Density-matrix bounds for singlet thioformaldehyde (H₂CS) as the C–S bond stretches, (8e, 8o)

The model geometry, chosen for the singlet, is planar C2v, with these bond lengths in Å: C–S 1.61; each C–H 1.10. Angle: H1–C–H2 115°. From there C–S is set to r = 1.4, 1.61, 1.9, 2.3, 2.7, 3.2 and 4 Å, the pieces moving rigidly. At each point H is the Coulomb Hamiltonian of 8 electrons in the 8 natural orbitals of a ¹A₁ CASSCF/cc-pVDZ solution, with 8 inner orbitals (5 a₁, 1 b₁, 2 b₂) kept full. This finite model is defined by its integrals in double precision, and its lower bounds say nothing about the continuum.

Orbitals at 1.61 Å (C2v labels; main atomic weights):
1 (a₁): σ(C–S, C–H); C 2s 48%, H 1s 38%
2 (b₂): σ(C–H); C 2p 55%, H 1s 44%
3 (a₁): σ(C–S); S 3p 45%, C 2p 43%
4 (b₁): π(C–S); S 3p 57%, C 2p 42%
5 (b₁): π*(C–S); C 2p 57%, S 3p 42%
6 (a₁): σ*(C–S); S 3p 38%, C 2s 29%
7 (a₁): σ*(C–H); H 1s 50%, C 2p 25%
8 (b₂): σ*(C–H); H 1s 52%, C 2p 37%

E(r) is H's lowest singlet eigenvalue, in millihartree (mEh) from −436.526 hartree. The correlation energy will mean its depth below the restricted Hartree–Fock solution of H that is reached from Φ, the closed-shell determinant of these orbitals with most weight in that state. How do the lower bounds hold up along this path, and do MP2 or coupled cluster fall below them?

Energy bounds are rounded outwards (lower ones down, upper ones up), and MP2, CCSD and CCSD(T) energies towards E. The bounds' gaps, and the percentages that follow, come from the printed numbers.

⟨H⟩ is linear in the one- and two-electron density matrices (the moments), so its minimum under conditions that every state obeys is a lower bound, here certified in interval arithmetic. The minimizing moments are called the optimum. With annihilators a, occupations n = a†a and their total N, ⟨B†B⟩ ≥ 0 for any linear combination B of monomials aa (D), a†a† (Q) or a†a (G). For aaa (T1) or a†aa (T2), the three-electron terms cancel in ⟨B†B + BB†⟩ ≥ 0. The moments are spin-invariant, and obey the sum rules ⟨X(N − 8)⟩ = ⟨XS_z⟩ = 0 for X = 1 or a†a.

Full CI gives the trial state Ψ (¹A₁), which is numerically exact, so the gaps below are the lower bounds' own slack.
r | natural occupations | weight of Φ | correlation energy | E ≤
1.4 Å | 1.98 1.98 1.98 1.95 0.05 0.02 0.02 0.02 | 0.95 | 90.5 | −38.742
1.61 Å | 1.98 1.98 1.97 1.92 0.08 0.03 0.02 0.02 | 0.93 | 105 | −105.459
1.9 Å | 1.98 1.98 1.95 1.84 0.17 0.05 0.02 0.02 | 0.88 | 129 | −76.140
2.3 Å | 1.98 1.97 1.87 1.63 0.37 0.13 0.02 0.02 | 0.75 | 154 | 0.460
2.7 Å | 1.98 1.97 1.66 1.32 0.68 0.35 0.02 0.02 | 0.53 | 152 | 49.321
3.2 Å | 1.98 1.97 1.34 1.09 0.91 0.66 0.02 0.02 | 0.32 | 157 | 70.167
4 Å | 1.98 1.97 1.10 1.02 0.98 0.90 0.02 0.02 | 0.21 | 165 | 75.932

Lower bounds, with each gap as a share of the correlation energy:
r | DQ | DQG | DQG+T1 | DQG+T1+T2
1.4 Å | −494 (503%) | −50.79 (13%) | −41.53 (3.1%) | −39.024 (0.31%)
1.61 Å | −602 (473%) | −120.62 (14%) | −109.29 (3.6%) | −105.889 (0.41%)
1.9 Å | −653 (447%) | −95.36 (15%) | −82.09 (4.6%) | −76.991 (0.66%)
2.3 Å | −759 (493%) | −23.6 (16%) | −8.15 (5.6%) | −1.428 (1.2%)
2.7 Å | −837 (583%) | 26.4 (15%) | 40.93 (5.5%) | 47.535 (1.2%)
3.2 Å | −894 (614%) | 50.63 (12%) | 64.12 (3.9%) | 69.354 (0.52%)
4 Å | −961 (628%) | 59.42 (10%) | 71.50 (2.7%) | 75.585 (0.21%)
mean seconds | 0.1 | 0.2 | 0.5 | 2.8

Next is the DQG optimum, uncertified. An eigenvalue is the least value of a condition's mean square over B with coefficients of norm 1 (– if above −10⁻⁵).
r | DQG gap | largest difference from Ψ's occupations | T1 eigenvalue | T2 eigenvalue | gap closed by T1
1.4 Å | 12.048 | 0.0069 | −0.0067 | −0.011 | 77%
1.61 Å | 15.161 | 0.0096 | −0.0089 | −0.013 | 75%
1.9 Å | 19.22 | 0.013 | −0.012 | −0.017 | 69%
2.3 Å | 24.06 | 0.026 | −0.022 | −0.035 | 64%
2.7 Å | 22.921 | 0.039 | −0.031 | −0.052 | 63%
3.2 Å | 19.537 | 0.058 | −0.046 | −0.084 | 69%
4 Å | 16.512 | 0.037 | −0.039 | −0.060 | 73%

At 1.61 Å, Ψ has the leading weights |22220000⟩ 0.926, |22202000⟩ 0.031, |22111100⟩ 0.0098 (digits are occupations of that point's natural orbitals, in order). The DQG optimum violates T1, for example on orbitals 1 [σ(C–S, C–H)], 4 [π(C–S)] and 5 [π*(C–S)]. For B = a₅↑a₄↑a₁↑ (braces are anticommutators), {B†, B} = n₁↑n₄↑n₅↑ + (1−n₁↑)(1−n₄↑)(1−n₅↑) = 1 − n₁↑ − n₄↑ − n₅↑ + n₁↑n₄↑ + n₁↑n₅↑ + n₄↑n₅↑ has the mean 0.001 in Ψ, but −0.002 in that optimum. Alone, this inequality gives E ≥ −120.39, closing 1.5% of the gap.

That optimum also violates T2, for example on orbitals 3 [σ(C–S)], 4 [π(C–S)], 5 [π*(C–S)], 6 [σ*(C–S)] and 8 [σ*(C–H)]. Take B₁ = a†₈↓a₅↑a₃↑ and B₂ = a†₈↓a₆↑a₄↑.
rounded mean of | Ψ | DQG
{B₁†, B₁} = n₃↑n₅↑(1−n₈↓) + (1−n₃↑)(1−n₅↑)n₈↓ = n₈↓ + n₃↑n₅↑ − n₃↑n₈↓ − n₅↑n₈↓ | 0.0392 | 0.0456
{B₂†, B₂} = n₄↑n₆↑(1−n₈↓) + (1−n₄↑)(1−n₆↑)n₈↓ | 0.0097 | 0.0043
{B₁†, B₂} = [(1−n₈↓) + n₈↓]a†₃↑a†₅↑a₆↑a₄↑ = a†₃↑a†₅↑a₆↑a₄↑ | 0.0146 | 0.0171
In the last column the cross term's size exceeds the Cauchy–Schwarz limit √(0.0456×0.0043) = 0.0140. For B = B₁ − 2B₂, ⟨B†B + BB†⟩ = 0.0456 + 4×0.0043 − 4×0.0171 = −0.0056, against 0.0196 in Ψ. Alone, this 2×2 block gives E ≥ −120.58, closing 0.3% of the gap.

At 2.3 Å, where the DQG gap is largest in mEh, Ψ has the leading weights |22220000⟩ 0.747, |22202000⟩ 0.139, |22111100⟩ 0.041. The DQG optimum violates T2, for example on orbitals 3 [σ(C–S)], 4 [π(C–S)], 5 [π*(C–S)] and 6 [σ*(C–S)]. Take B₁ = a†₆↓a₅↑a₃↓ and B₂ = a†₅↓a₅↑a₄↓.
rounded mean of | Ψ | DQG
{B₁†, B₁} = n₃↓n₅↑(1−n₆↓) + (1−n₃↓)(1−n₅↑)n₆↓ = n₆↓ + n₃↓n₅↑ − n₃↓n₆↓ − n₅↑n₆↓ | 0.176 | 0.175
{B₂†, B₂} = n₄↓n₅↑(1−n₅↓) + (1−n₄↓)(1−n₅↑)n₅↓ | 0.029 | 0.022
{B₁†, B₂} = −[n₅↑ + (1−n₅↑)]a†₃↓a†₅↓a₆↓a₄↓ = −a†₃↓a†₅↓a₆↓a₄↓ | 0.061 | 0.074
In the last column the cross term's size exceeds the Cauchy–Schwarz limit √(0.175×0.022) = 0.062. For B = B₁ − 2B₂, ⟨B†B + BB†⟩ = 0.175 + 4×0.022 − 4×0.074 = −0.033, against 0.048 in Ψ. Alone, this 2×2 block gives E ≥ −23.4, closing 0.8% of the gap.

That optimum also violates T1, for example on orbitals 3 [σ(C–S)], 4 [π(C–S)] and 6 [σ*(C–S)]. Take B₁ = a₆↑a₄↓a₃↑ and B₂ = a₆↓a₄↑a₃↑.
rounded mean of | Ψ | DQG
{B₁†, B₁} = n₃↑n₄↓n₆↑ + (1−n₃↑)(1−n₄↓)(1−n₆↑) = 1 − n₃↑ − n₄↓ − n₆↑ + n₃↑n₄↓ + n₃↑n₆↑ + n₄↓n₆↑ | 0.018 | 0.007
{B₂†, B₂} = n₃↑n₄↑n₆↓ + (1−n₃↑)(1−n₄↑)(1−n₆↓) | 0.005 | 0.001
{B₁†, B₂} = [n₃↑ + (1−n₃↑)]a†₄↓a†₆↑a₆↓a₄↑ = a†₄↓a†₆↑a₆↓a₄↑ | 0.004 | 0.010
In the last column the cross term's size exceeds the Cauchy–Schwarz limit √(0.007×0.001) = 0.003. For B = B₁ − B₂, ⟨B†B + BB†⟩ = 0.007 + 0.001 − 2×0.010 = −0.012, against 0.015 in Ψ. Alone, this 2×2 block gains next to nothing.

At 4 Å, Ψ has the leading weights |22111100⟩ 0.239, |22220000⟩ 0.214, |22202000⟩ 0.204. The DQG optimum violates T1, for example on orbitals 3 [σ(C–S)], 4 [π(C–S)], 5 [π*(C–S)] and 6 [σ*(C–S)]. Take B₁ = a₆↑a₄↓a₄↑ and B₂ = a₅↑a₄↑a₃↓.
rounded mean of | Ψ | DQG
{B₁†, B₁} = n₄↑n₄↓n₆↑ + (1−n₄↑)(1−n₄↓)(1−n₆↑) = 1 − n₄↑ − n₄↓ − n₆↑ + n₄↑n₄↓ + n₄↑n₆↑ + n₄↓n₆↑ | 0.374 | 0.478
{B₂†, B₂} = n₃↓n₄↑n₅↑ + (1−n₃↓)(1−n₄↑)(1−n₅↑) | 0.164 | 0.077
{B₁†, B₂} = −[n₄↑ + (1−n₄↑)]a†₄↓a†₆↑a₅↑a₃↓ = −a†₄↓a†₆↑a₅↑a₃↓ | 0.246 | 0.216
In the last column the cross term's size exceeds the Cauchy–Schwarz limit √(0.478×0.077) = 0.192. For B = B₁ − 2B₂, ⟨B†B + BB†⟩ = 0.478 + 4×0.077 − 4×0.216 = −0.078, against 0.046 in Ψ. Alone, this 2×2 block, the better of two tried, gives E ≥ 59.45, closing 0.2% of the gap.

MP2, CCSD (iterated from the CISD amplitudes) and CCSD(T) are floating-point values for the same H, on the restricted Hartree–Fock solution that Φ relaxes to. A value below a lower bound is marked with the first rung that shows it. A – means that the method was not run, the reference being too poor, or did not converge. Unmarked values lie above E.
r | HOMO–LUMO gap (hartree) | MP2 | CCSD | CCSD(T)
1.4 Å | 0.70 | −23.5 | −38.06 | −38.45
1.61 Å | 0.55 | −86.6 | −104.13 | −104.96
1.9 Å | 0.42 | −50.3 | −72.6 | −75.30
2.3 Å | 0.34 | 78.3 | 13.6 | −10.6 < DQG+T1
2.7 Å | 0.37 | 159.5 | 65.5 | 17.5 < DQG
3.2 Å | 0.36 | 192.4 | – | –
4 Å | 0.35 | 208.8 | – | –
CCSD(T) is below this H's exact energy at 2.3 Å and 2.7 Å, at 2.7 Å by at least 47.535 − 17.5 = 30.035 mEh (20% of the correlation energy).

One point's lower bound and another's upper bound enclose E(4 Å) − E(1.61 Å), which the trial energies put at 181.391.
conditions | at least | at most | width over that
DQG | 59.42 − (−105.459) = 164.879 | 75.932 − (−120.62) = 196.552 | 17%
DQG+T1 | 71.50 − (−105.459) = 176.959 | 75.932 − (−109.29) = 185.222 | 4.6%
DQG+T1+T2 | 75.585 − (−105.459) = 181.044 | 75.932 − (−105.889) = 181.821 | 0.43%
DQG proves that 1.61 Å is the lowest of these points in this orbital space, whereas DQ cannot rule out 1.4 Å, 1.9 Å, 2.3 Å, 2.7 Å, 3.2 Å or 4 Å.